Quantum Max Cut on a graph with 9 vertices and 15 edges

On 9 qubits, hᵢⱼ = (1 − SWAPᵢⱼ)/2 projects on a singlet. Bound the top eigenvalue λ of Σ hᵢⱼ over the 15 edges 1–2, 1–6, 2–3, 3–4, 3–5, 3–7, 4–5, 4–8, 5–6, 5–8, 6–7, 6–9, 7–8, 7–9, 8–9.

Bounds are rounded outwards (lower ones down, upper ones up). Percentages come from the printed bounds, and the share of λ that the matching achieves is rounded down.

Any state's score bounds λ from below. A maximum cut, {1,2,4,5,7,9} | {3,6,8}, misses 1–2, 4–5, 7–9, and scores 12/2 as a product state. Singlets on the matching 1–6, 3–5, 4–8, 7–9 leave 1/4 on the other edges, and score 4 + 11/4 = 6.75.

From above, a star of d edges has Σh ≤ (d+1)/2, so the positive parts of 2⟨h⟩ − 1 form a fractional matching. Its dual, yᵢ + yⱼ ≥ 1 with y = 1/2 on every vertex, gives λ ≤ (15 + 4.5)/2 = 9.75.

Squares of Hermitian operators are nonnegative, and expand by h² = h and {hᵢⱼ, hᵢₖ} = (hᵢⱼ + hᵢₖ − hⱼₖ)/2. Images are under (1 2)(3 6)(4 9)(5 7).
  (5 − 4h₁₂ − 2h₁₆)² = 25 − 20h₁₂ − 12h₁₆ − 4h₂₆, weight 3, 2 images
  (7 − 2h₁₆ − 3(h₅₆ + h₆₇ + h₆₉))² = 49 − 15h₁₆ − 21(h₅₆ + h₆₇ + h₆₉) − 3(h₁₅ + h₁₇ + h₁₉) − 4.5(h₅₇ + h₅₉ + h₇₉), weight 6, 2 images
  (5 − 2(h₄₈ + h₅₈ + h₇₈ + h₈₉))² = 25 − 10(h₄₈ + h₅₈ + h₇₈ + h₈₉) − 2(h₄₅ + h₄₇ + h₄₉ + h₅₇ + h₅₉ + h₇₉), weight 3
  (3 − 2(h₄₅ + h₄₈ + h₅₈))² = 9 − 6(h₄₅ + h₄₈ + h₅₈), weight 16, 2 images
The weighted sum is ≥ 0, with constant 2×3×25 + 2×6×49 + 3×25 + 2×16×9 = 1101. Dropping non-edges, each coefficient of −h should reach 126:
  1–2: 2×3×20 = 120, short by 6
  1–6, 2–3: 3×12 + 6×15 = 126
  3–4, 6–9: 6×21 = 126
  3–5, 6–7: 6×21 = 126
  3–7, 5–6: 6×21 = 126
  4–5, 7–9: 6×4.5 + 3×2 + 16×6 = 129
  4–8, 8–9: 3×10 + 16×6 = 126
  5–8, 7–8: 3×10 + 16×6 = 126
Since h ≤ 1, λ ≤ (1101 + 6)/126 < 8.7858.

Diagonalization certifies 8.07151 ≤ λ ≤ 8.07152. Measured from the lower end, the stars are 21% off and these squares 8.8%. At level k of a hierarchy, a semidefinite program finds the best sum of squares of degree-k polynomials in Paulis or swaps:
  Pauli level 1 (20 moments): λ ≤ 11.2071, 39% off
  swap level 1 (218 moments): λ ≤ 8.2289, 1.9% off
  Pauli level 2 (218 moments, 0.1 s): λ ≤ 8.1396, 0.84% off
  swap level 1 plus products of two edges (700 moments, 0.8 s): λ ≤ 8.07152, <0.001% off

Uncertified ⟨h⟩ at swap level 1 (in brackets, the top eigenstate), for one edge of each symmetry class: 0.89 (0.95) on 1–2, 0.46 (0.37) on 1–6, 0.62 (0.68) on 3–4, 0.49 (0.55) on 3–5, 0.69 (0.68) on 3–7, 0.27 (0.07) on 4–5, 0.57 (0.60) on 4–8, 0.57 (0.61) on 5–8. The relaxation puts 12.127 on the 36 pairs within {1…9}, where a total spin ≥ 1/2 allows (9 − 1)(9 + 3)/8 = 12. That constraint alone gives 8.2161, closing 8% of the gap.

Total spin 9/2 scores 0. For each lower total spin S, the top eigenvalue, and its bound from swap level 1 with ⟨hS²⟩ = S(S+1)⟨h⟩ imposed:
  S = 7/2, irrep [8,1], dimension 9 − 1 = 8: x/2 ≈ 3.293, where x⁴ − 16x³ + 88x² − 189x + 117 = 0; bound 3.294
  S = 5/2, irrep [7,2], dimension 36 − 9 = 27: 5.728; bound 5.841
  S = 3/2, irrep [6,3], dimension 84 − 36 = 48: 7.487; bound 7.577
  S = 1/2, irrep [5,4], dimension 126 − 84 = 42: 8.072; bound 8.195
Only S = 1/2 has a bound reaching λ.

By the printed squares alone, the matching achieves 6.75/8.7858 ≥ 76.8% of λ.